4-state Potts chain, with J₁, J₃ and J₄

Each site of an infinite chain has a colour s, which is a, b, c or d. The energy is the sum over i of w = J₁δ(sᵢ₋₁, sᵢ) + J₃δ(sᵢ₋₃, sᵢ) + J₄δ(sᵢ₋₄, sᵢ). Bound the least energy per site, E₀, over all sequences, for (J₁, J₃, J₄) = (−1, 2, 1), (3, −4, −1) and (−1, −1, 2).

The colours are equivalent, so after each step they are renamed in order of first appearance in the state. A sequence is a walk v → v′ on 15 states, the last four symbols, and w(x) is the cost of appending x. For any function u, u(v′) − u(v) telescopes, so E₀ ≥ min [w + u(v′) − u(v)] over all steps. Any cycle's mean cost is an upper bound, and the best u reaches the minimum mean cycle.

For (−1, 2, 1), no step is cheaper than appending b to aaab, so E₀ ≥ −1. Let fₖ(v) = min [w + fₖ₋₁(v′)], with f₀ = 0, be the least cost of k steps from v.

v | w(a) | w(b) | w(c) | w(d) | f₁ | f₂ | f₃ | f₄
aaaa | 2 | 0 | 0 | 0 | 0 | −1 | −2 | −2
aaab | 3 | −1 | 0 | 0 | −1 | −2 | −2 | −3
aaba | 2 | 0 | 0 | 0 | 0 | −1 | −2 | −2
aabb | 3 | −1 | 0 | 0 | −1 | −1 | −2 | −3
aabc | 3 | 0 | −1 | 0 | −1 | −2 | −2 | −3
abaa | 0 | 2 | 0 | 0 | 0 | −1 | −2 | −2
abab | 1 | 1 | 0 | 0 | 0 | −1 | −2 | −2
abac | 1 | 2 | −1 | 0 | −1 | −2 | −2 | −3
abba | 0 | 2 | 0 | 0 | 0 | −1 | −2 | −2
abbb | 1 | 1 | 0 | 0 | 0 | −1 | −2 | −2
abbc | 1 | 2 | −1 | 0 | −1 | −2 | −2 | −3
abca | 0 | 2 | 0 | 0 | 0 | −1 | −2 | −2
abcb | 1 | 1 | 0 | 0 | 0 | −1 | −2 | −2
abcc | 1 | 2 | −1 | 0 | −1 | −1 | −2 | −3
abcd | 1 | 2 | 0 | −1 | −1 | −2 | −2 | −3

Cutting the walk into free pieces of k steps gives E₀ ≥ min fₖ/k = −1, −1, −2/3, −3/4. Karp's algorithm finds the cycle (aaabbbccc), which gives E₀ ≤ −2/3, leaving gaps of 13%, 13%, 0, 3.1%. Gaps are relative to the full range of the energy per site, from the minimum to the maximum mean cycle, 8/3. Take u = min [fₖ + (2/3)k] over k = 0 to 4. Then no excess Δ = w + u(v′) − u(v) + 2/3 is negative:

v | u | Δ(a) | Δ(b) | Δ(c) | Δ(d)
aaaa | 0 | 8/3 | 0 | 0 | 0
aaab | −2/3 | 13/3 | 0 | 2/3 | 2/3
aaba | 0 | 8/3 | 2/3 | 0 | 0
aabb | −1/3 | 4 | 0 | 1/3 | 1/3
aabc | −2/3 | 13/3 | 4/3 | 0 | 2/3
abaa | 0 | 2/3 | 8/3 | 0 | 0
abab | 0 | 5/3 | 5/3 | 0 | 0
abac | −2/3 | 7/3 | 10/3 | 0 | 2/3
abba | 0 | 1/3 | 8/3 | 0 | 0
abbb | 0 | 1 | 5/3 | 0 | 0
abbc | −2/3 | 5/3 | 10/3 | 0 | 2/3
abca | 0 | 1/3 | 8/3 | 2/3 | 0
abcb | 0 | 1 | 5/3 | 2/3 | 0
abcc | −1/3 | 4/3 | 3 | 0 | 1/3
abcd | −2/3 | 5/3 | 10/3 | 4/3 | 0

Δ vanishes along aaab → aabb → abbb → aaab, which repeats (aaabbbccc), so E₀ = 2J₁/3 = −2/3. In all, 4 steps on 3 states lie on such cycles. The largest eigenvalue of their adjacency matrix is the root 1.2599 of x³ − 2, whose logarithm, 0.231, is the residual entropy per site. Now vary J₃ alone. As E₀ is concave, certificates at the crossings and limits (not shown) prove the whole table.

a ground state | E₀ | range
(a) | J₃ | J₃ ≤ −1
(aaaabbbb) | (J₃ − 3)/4 | −1 ≤ J₃ ≤ 1/3
(aaabbbccc) | −2/3 | J₃ ≥ 1/3

For (3, −4, −1), no step is cheaper than appending a to aaab, so E₀ ≥ −4 − 1 = −5.

v | w(a) | w(b) | w(c) | w(d) | f₁ | f₂ | f₃ | f₄
aaaa | −2 | 0 | 0 | 0 | −2 | −5 | −7 | −11
aaab | −5 | 3 | 0 | 0 | −5 | −7 | −11 | −15
aaba | −2 | 0 | 0 | 0 | −2 | −6 | −10 | −12
aabb | −5 | 3 | 0 | 0 | −5 | −9 | −11 | −15
aabc | −5 | 0 | 3 | 0 | −5 | −9 | −13 | −17
abaa | 2 | −4 | 0 | 0 | −4 | −8 | −10 | −14
abab | −1 | −1 | 0 | 0 | −1 | −5 | −9 | −12
abac | −1 | −4 | 3 | 0 | −4 | −8 | −12 | −16
abba | 2 | −4 | 0 | 0 | −4 | −6 | −10 | −14
abbb | −1 | −1 | 0 | 0 | −1 | −6 | −8 | −12
abbc | −1 | −4 | 3 | 0 | −4 | −6 | −10 | −14
abca | 2 | −4 | 0 | 0 | −4 | −8 | −12 | −16
abcb | −1 | −1 | 0 | 0 | −1 | −5 | −9 | −13
abcc | −1 | −4 | 3 | 0 | −4 | −8 | −10 | −14
abcd | −1 | −4 | 0 | 3 | −4 | −8 | −12 | −16

So E₀ ≥ min fₖ/k = −5, −9/2, −13/3, −17/4. Karp's algorithm finds the cycle (abc), which gives E₀ ≤ −4, leaving gaps of 17%, 8.3%, 5.6%, 4.2%. Gaps are relative to the full range, 6. Take u = min [fₖ + 4k] over k = 0 to 4. Then no excess Δ = w + u(v′) − u(v) + 4 is negative:

v | u | Δ(a) | Δ(b) | Δ(c) | Δ(d)
aaaa | 0 | 2 | 3 | 3 | 3
aaab | −1 | 0 | 7 | 4 | 4
aaba | 0 | 2 | 4 | 4 | 4
aabb | −1 | 0 | 8 | 5 | 5
aabc | −1 | 0 | 5 | 8 | 5
abaa | 0 | 6 | 0 | 4 | 4
abab | 0 | 3 | 3 | 4 | 4
abac | 0 | 3 | 0 | 7 | 4
abba | 0 | 5 | 0 | 3 | 3
abbb | 0 | 2 | 3 | 3 | 3
abbc | 0 | 2 | 0 | 6 | 3
abca | 0 | 6 | 0 | 4 | 4
abcb | 0 | 3 | 3 | 4 | 4
abcc | 0 | 3 | 0 | 7 | 4
abcd | 0 | 3 | 0 | 4 | 7

Δ vanishes along abca → abca, which repeats (abc), so E₀ = J₃ = −4. No other cycle ties. Now vary J₄ alone.

a ground state | E₀ | range
(a) | J₄ − 1 | J₄ ≤ −3
(abc) | −4 | J₄ ≥ −3

For (−1, −1, 2), no step is cheaper than appending b to abab, so E₀ ≥ −1 − 1 = −2.

v | w(a) | w(b) | w(c) | w(d) | f₁ | f₂ | f₃ | f₄
aaaa | 0 | 0 | 0 | 0 | 0 | −1 | −2 | −4
aaab | 1 | −1 | 0 | 0 | −1 | −2 | −4 | −4
aaba | 0 | 0 | 0 | 0 | 0 | −2 | −3 | −4
aabb | 1 | −1 | 0 | 0 | −1 | −3 | −3 | −4
aabc | 1 | 0 | −1 | 0 | −1 | −2 | −4 | −4
abaa | 1 | −1 | 0 | 0 | −1 | −2 | −2 | −4
abab | 2 | −2 | 0 | 0 | −2 | −3 | −4 | −4
abac | 2 | −1 | −1 | 0 | −1 | −2 | −4 | −4
abba | 1 | −1 | 0 | 0 | −1 | −1 | −3 | −4
abbb | 2 | −2 | 0 | 0 | −2 | −2 | −3 | −4
abbc | 2 | −1 | −1 | 0 | −1 | −2 | −4 | −4
abca | 1 | −1 | 0 | 0 | −1 | −2 | −3 | −4
abcb | 2 | −2 | 0 | 0 | −2 | −3 | −4 | −4
abcc | 2 | −1 | −1 | 0 | −1 | −3 | −3 | −4
abcd | 2 | −1 | 0 | −1 | −1 | −2 | −4 | −4

So E₀ ≥ min fₖ/k = −2, −3/2, −4/3, −1. Karp's algorithm finds the cycle (abc), which gives E₀ ≤ −1, leaving gaps of 33%, 17%, 11%, 0. Gaps are relative to the full range, 3. Take u = min [fₖ + k] over k = 0 to 4. Then no excess Δ = w + u(v′) − u(v) + 1 is negative:

v | u | Δ(a) | Δ(b) | Δ(c) | Δ(d)
aaaa | 0 | 1 | 0 | 0 | 0
aaab | −1 | 3 | 0 | 1 | 1
aaba | 0 | 1 | 0 | 0 | 0
aabb | −1 | 3 | 0 | 1 | 1
aabc | −1 | 3 | 1 | 0 | 1
abaa | 0 | 1 | 0 | 0 | 0
abab | −1 | 3 | 0 | 1 | 1
abac | −1 | 3 | 1 | 0 | 1
abba | 0 | 1 | 0 | 0 | 0
abbb | −1 | 3 | 0 | 1 | 1
abbc | −1 | 3 | 1 | 0 | 1
abca | 0 | 1 | 0 | 0 | 0
abcb | −1 | 3 | 0 | 1 | 1
abcc | −1 | 3 | 1 | 0 | 1
abcd | −1 | 3 | 1 | 1 | 0

Δ vanishes along abca → abca, which repeats (abc), so E₀ = J₃ = −1. Other cycles, such as (aaaabbbb) and (aababbab), have no excess either. In all, 11 steps on 9 states lie on such cycles. The largest eigenvalue of their adjacency matrix is the root 1.3161 of x⁴ − 3, whose logarithm, 0.275, is the residual entropy per site. Now vary J₃ alone.

a ground state | E₀ | range
(abc) | J₃ | J₃ ≤ −1
(aaaabbbb) | (J₃ − 3)/4 | −1 ≤ J₃ ≤ 1/3
(aaabbbccc) | −2/3 | J₃ ≥ 1/3